The Neumann gap of a hexomino

A · · ·
B C D E
F · · ·

With ∂ψ/∂n = 0 on the boundary of these 6 unit squares, the continuum −∇² has λ₁ = 0. Bound λ₂. Where is its eigenfunction steepest?

Bounds are rounded outwards (lower ones down, upper ones up). Widths come from the printed bounds.

Let m be the mean of ψ on a square. Over adjacent pairs, Σ(m − m′)² ≤ ∫|∇ψ|², and the variance within the squares is at most ∫|∇ψ|²/π². Adding the variances between and within them gives 1/λ₂ ≤ 1/a + 1/π², where a is the gap of the squares' graph Laplacian.

The graph is a tree. Join every pair of squares by its path. By Cauchy–Schwarz, 6/a is at most the largest total length of the paths through one link.

link | smaller side | sizes | each side's summed distances to it | total length
BC | ABF | 3, 3 | 2, 3 | 3×3 + 3×2 + 3×3 = 24
CD | DE | 2, 4 | 1, 5 | 2×4 + 4×1 + 2×5 = 22
DE | E | 1, 5 | 0, 9 | 5 + 9 = 14
AB | A | 1, 5 | 0, 7 | 5 + 7 = 12
BF | F | 1, 5 | 0, 7 | 5 + 7 = 12

So a ≥ 1/4 and λ₂ ≥ 0.243. The Laplacian has the diagonal (1, 3, 2, 2, 1, 1). With 0.324 taken off it, the pivots are 0.676, 1.20, 0.840, 0.486, −1.38, 0.0049. Only E's is negative, so a > 0.324 and λ₂ ≥ 0.313. From above, try a bilinear ψ with these corner values:

−10 −11   ·   ·   ·
−10  −7   5  15  19
−10  −7   5  15  19
−10 −11   ·   ·   ·

Summed from A to F, ∫|∇ψ|² = (46 + 54 + 864 + 600 + 96 + 46)/6 = 853/3, ∫ψ² = (3268 + 2628 + 468 + 3900 + 10452 + 3268)/36 = 5996/9 and ∫ψ = −3/2. Without its mean, ψ gives λ₂ ≤ 0.428. On triangles of diameter h, Crouzeix–Raviart elements with Liu's correction, and conforming linear ones, give these lower and upper bounds:

h | edges | lower | upper | width/upper | time
1 | 43 | 0.356 | 0.425 | 16% | 7 ms
1/2 | 158 | 0.375 | 0.402 | 6.7% | 10 ms
1/4 | 604 | 0.3826 | 0.3925 | 2.5% | 20 ms
1/8 | 2360 | 0.3854 | 0.3893 | 1.0% | 90 ms (also bounding λ₃ to λ₆)

As the last mesh also gives λ₃ ≥ 1.19, the level is simple. An accurate trial state spends these percentages of its kinetic energy in each square, uncertified:

 3  ·  ·  ·
10 47 31  6
 3  ·  ·  ·

B, C and D take 88% of it, on 50% of the area.